A quadrilateral in the magnetic field B = 6

The vertices are (0, 0), (4, 3), (2, 3) and (0, 1). Bound the lowest eigenvalue λ₁ of the continuum (−i∇ − A)², with curl A = B and hard walls.

Bounds, including that on |A|, are rounded outwards (lower ones down, upper ones up). Percentages come from the printed bounds.

The flux is 6×4/2π = 3.82 quanta. Take A = B(0.3x − 0.6y + 0.6, 0.4x − 0.3y − 0.1).

corner | A/B | squared
(0, 0) | (0.6, −0.1) | 0.37
(4, 3) | (0, 0.6) | 0.36
(2, 3) | (−0.6, −0.2) | 0.4
(0, 1) | (0, −0.4) | 0.16

So |A| ≤ 0.633B, and by the triangle inequality no √λₙ moves faster than 0.633 per unit of B. If the bound so carried for level n exceeds Ritz value n − 1, Lehmann–Goerisch restores tight lower bounds below n. Each step thus spends at least one level. At B = 0, where Lehmann–Goerisch starts the chain from Liu's bound on a higher level, 9.6016 ≤ λ₁ ≤ 9.6018. Each row carries one bound to the next field, checks it against the Ritz value below it, and encloses λ₁ there.

at the old B | new B | carried bound | Ritz | λ₁
λ₂₀ ≥ 85.38 | 0.3 | (√85.38 − 0.1899)² ≥ 81.90 | λ₁₉ ≤ 79.34 | 9.604 to 9.605
λ₁₈ ≥ 77.90 | 0.55 | (√77.90 − 0.15825)² ≥ 75.13 | λ₁₇ ≤ 73.90 | 9.611 to 9.612
λ₁₇ ≥ 73.29 | 0.75 | (√73.29 − 0.1266)² ≥ 71.13 | λ₁₆ ≤ 69.71 | 9.620 to 9.621
λ₁₆ ≥ 69.22 | 0.8 | (√69.22 − 0.03165)² ≥ 68.69 | λ₁₅ ≤ 67.68 | 9.622 to 9.623
λ₁₅ ≥ 66.62 | 1.1 | (√66.62 − 0.1899)² ≥ 63.55 | λ₁₄ ≤ 62.63 | 9.641 to 9.642
λ₁₄ ≥ 62.28 | 1.45 | (√62.28 − 0.22155)² ≥ 58.83 | λ₁₃ ≤ 58.09 | 9.670 to 9.672
λ₁₃ ≥ 57.58 | 1.6 | (√57.58 − 0.09495)² ≥ 56.14 | λ₁₂ ≤ 55.71 | 9.686 to 9.687
λ₁₂ ≥ 55.38 | 2.2 | (√55.38 − 0.3798)² ≥ 49.87 | λ₁₁ ≤ 49.49 | 9.760 to 9.762
λ₁₀ ≥ 48.40 | 2.8 | (√48.40 − 0.3798)² ≥ 43.25 | λ₉ ≤ 42.67 | 9.859 to 9.860
λ₉ ≥ 42.58 | 3.05 | (√42.58 − 0.15825)² ≥ 40.53 | λ₈ ≤ 40.21 | 9.907 to 9.908
λ₈ ≥ 40.04 | 3.55 | (√40.04 − 0.3165)² ≥ 36.13 | λ₇ ≤ 35.63 | 10.01 to 10.02
λ₇ ≥ 35.57 | 3.9 | (√35.57 − 0.22155)² ≥ 32.97 | λ₆ ≤ 32.72 | 10.09 to 10.10
λ₆ ≥ 32.55 | 4.7 | (√32.55 − 0.5064)² ≥ 27.02 | λ₅ ≤ 26.66 | 10.32 to 10.33
λ₅ ≥ 26.60 | 5.5 | (√26.60 − 0.5064)² ≥ 21.63 | λ₄ ≤ 21.44 | 10.58 to 10.59
λ₄ ≥ 21.38 | 6 | (√21.38 − 0.3165)² ≥ 18.55 | λ₃ ≤ 17.21 | 10.7675 to 10.7679

After 15 steps with 581 quintic functions (4.0 s), 10.7675 ≤ λ₁ ≤ 10.7679, a width of 0.034% of the magnetic shift, which is about 10.7679 − 9.6016 = 1.1663. Also 13.77 ≤ λ₂ ≤ 13.78 and 17.20 ≤ λ₃ ≤ 17.21. The Landau bound λ₁ ≥ B reaches 56% of λ₁, and the diamagnetic bound, which is the field-free 9.6016, reaches 89%. Uncertified, the field-free state has the position covariance C ≈ [0.1766, 0.1106; 0.1106, 0.1285], so its shift B² det C/tr C ≈ 1.23 in the best linear gauge is 1.05 times the true one.